Stretching zero-point energy of methyl vinyl ether

Consider the 9 bonds of methyl vinyl ether (SMILES C=COC), with the dihedral C–C–O–C near 0°, leaving out all other motion: 1 is C–C (1.341 Å, a = 1.85 Å⁻¹); 2 is C–O (1.350 Å, a = 2.11 Å⁻¹); 3 is C–O (1.411 Å, a = 2.02 Å⁻¹); 4 is C–H (1.095 Å, a = 1.91 Å⁻¹); 5 is C–H (1.091 Å, a = 1.91 Å⁻¹); 6 is C–H (1.091 Å, a = 1.91 Å⁻¹); 7 is C–H (1.098 Å, a = 1.93 Å⁻¹); 8 and 9 are C–H (1.105 Å, a = 1.97 Å⁻¹). With Δrᵢ a bond's extension and aᵢ its Morse parameter, let xᵢ = aᵢΔrᵢ ∈ ℝ, pᵢ = −i∂/∂xᵢ and yᵢ = 1 − exp(−xᵢ). Wilson's kinetic matrix and B3LYP/def2-SVP force constants, rounded and without couplings under 0.4%, give symmetric matrices g and f. In cm⁻¹, H = p·gp + y·fy, with

p·gp = 9.62p₁² + 10.9p₂² + 10p₃² + 66.1(p₄² + p₅² + p₆²) + 67.5p₇² + 70.4(p₈² + p₉²) − 6.8p₁p₂ − 5.2p₁p₄ − 5.5p₁p₅ − 4.8p₁p₆ − 4.2p₂p₃ − 3.9p₂p₄ − 3.2p₃p₇ − 4.1(p₃p₈ + p₃p₉) − 4.7p₅p₆ − 3.5(p₇p₈ + p₇p₉ + p₈p₉),
y·fy = 70400y₁² + 39400(y₂² + y₅² + y₆²) + 34100y₃² + 38500y₄² + 36600y₇² + 33200(y₈² + y₉²) + 9200y₁y₂ − 610y₁y₃ + 1100y₁y₄ + 2400y₂y₃ + 2600y₂y₄ − 700y₂y₅ − 340y₂y₆ − 350y₂y₇ − 720(y₂y₈ + y₂y₉) − 560y₃y₄ + 2000y₃y₇ + 3100(y₃y₈ + y₃y₉) + 390(y₇y₈ + y₇y₉) + 520y₈y₉.

Bound its lowest eigenvalue E. All claims are about this model, not about experiment.

Bounds, including any figure marked "at least", are rounded outwards (lower ones down, upper ones up); within lower bounds, ε and d·η/2 are rounded up, and the bonds' energies down. The percentages below come from the printed numbers.

Uncoupled, each bond would be a Morse oscillator with energy √(gᵢᵢfᵢᵢ) − gᵢᵢ/4, in all 820.546 + 652.607 + 581.452 + 1578.734 + 1597.272 + 1597.272 + 1554.907 + 2·1511.217 = 11405.224. Since |2gᵢⱼpᵢpⱼ| ≤ ε(gᵢᵢpᵢ² + gⱼⱼpⱼ²) for ε = |gᵢⱼ|/√(gᵢᵢgⱼⱼ), and likewise for f, paying for the cross terms leaves the shares (0.357, 0.392, 0.58, 0.823, 0.854, 0.868, 0.886, 0.871, 0.871) of the gᵢᵢ and (0.894, 0.806, 0.829, 0.947, 0.991, 0.995, 0.954, 0.929, 0.929) of the fᵢᵢ. So E ≥ 464.05 + 367.29 + 403.46 + 1394.73 + 1470.5 + 1485.41 + 1430.1 + 2·1359.89 = 9735.32, and with one quantum in bond 2 the next level is at least 10463.49.

Completing a square with any vector field F(x) gives p·gp ≥ div F − F·g⁻¹F. Take F = N(y − η) for a matrix N with diagonal d, so that div F = Σdᵢ(1 − yᵢ), and put η = f⁻¹d/2. What remains is a quadratic form, and

E ≥ tr N − d·η/2 whenever f − Nᵀg⁻¹N ⪰ 0.

For N = diag(517.4, 417.1, 456.2, 1482.8, 1498.1, 1510.2, 1511, 1466.1, 1466.1) that matrix has the pivots 37500, 19800, 11100, 3480, 3670, 1490, 2290, 1570, 2.40, and E ≥ 10325 − 92.80. The choice N = √(gf) makes the matrix vanish. Its trace is half the sum of the harmonic frequencies 1051.5, 1265.7, 1669.8, 3008.8, 3083.3, 3157.9, 3177.9, 3197.0, 3284.5, which before their rounding is at least 11448.19. It has d = (801.22, 629.90, 573.12, 1593.10, 1612.35, 1612.63, 1570.91, 1527.49, 1527.49) and η = (0.00508, 0.00733, 0.00569, 0.0204, 0.0205, 0.0205, 0.0211, 0.0225, 0.0225), whose unrounded values give d·η/2 ≤ 106.28.

From above, take the product of exp(−bᵢ(1 − mᵢ)xᵢ + bᵢyᵢ), with b = (85.55, 60.12, 58.4, 24.13, 24.41, 24.41, 23.29, 21.72, 21.72) and means ⟨y⟩ = m = (0.00521, 0.00763, 0.00584, 0.0204, 0.0205, 0.0205, 0.0211, 0.0225, 0.0225). Its energy is 5650.59 (kinetic) + 5650.55 (variances) + 106.55 (m·fm). Ritz's method multiplies it by polynomials in y. Each distance below is to the best opposite bound, 11341.91 or 11342.16, relative to the anharmonic correction 106.28.

method | bound | distance | time
N diagonal | ≥ 10232.20 | 1040% | 40 ms
N on bonds that meet (35 entries) | ≥ 11299.0 | 41% | 90 ms
N full (81 entries) | ≥ 11341.91 | 0.24% | 30 ms
degree 0 (1 function) | ≤ 11407.7 | 62% | 60 ms
degree 2 (55 functions) | ≤ 11345.2 | 3.1% | 70 ms
degree 4 (715 functions) | ≤ 11342.29 | 0.36% | 100 ms
degree 6 (5005 functions) | ≤ 11342.16 | 0.24% | 400 ms

Temple's inequality cannot start, since 10463.49 is 879 below the trial energy. So 11341.91 ≤ E ≤ 11342.16 for methyl vinyl ether, and the uncoupled value is too high by at least 63.

Forcing some entries of N to zero, and maximizing its trace again, shows what the 5 kinds of pair with the largest |NᵢⱼNⱼᵢ| are worth; the loss is the fall in the lower bound. Couplings are relative to the geometric mean of the diagonal, and the correlation of the y's is the Ritz state's.

pairs | bonds | in g | in f | correlation | loss
(1,2) | C–C, C–O | −0.332 | 0.087 | −0.216 | 180
(1,5) | C–C, C–H | −0.109 | 0 | −0.054 | 110
(1,6) | C–C, C–H | −0.095 | 0 | −0.047 | 90
(2,3) | C–O, C–O | −0.201 | 0.033 | −0.122 | 93
(1,4) | C–C, C–H | −0.103 | 0.011 | −0.053 | 97

For other masses, recalculate the full N, and the Ritz value at degree 6 with b and m adapted to the new g. A deuteron on bond 4 makes g₄₄ = 35.61 and 10920.80 ≤ E ≤ 10921.06. A deuteron on bond 5 makes g₅₅ = 35.61 and 10917.50 ≤ E ≤ 10917.75. A deuteron on bond 6 makes g₆₆ = 35.61 and 10918.04 ≤ E ≤ 10918.29. A deuteron on bond 7 makes g₇₇ = 36.37 and 10930.37 ≤ E ≤ 10930.61. A deuteron on bond 8 makes g₈₈ = 37.97 and 10942.15 ≤ E ≤ 10942.40. In this model deuterium therefore prefers bond 5 (C–H), by at least 0.29 cm⁻¹.

Gaps and ratios use the printed bounds unless stated. Intermediate decimals and uncertified values are each rounded from full precision. The final lower bound is that of the full N, kept to eight decimals.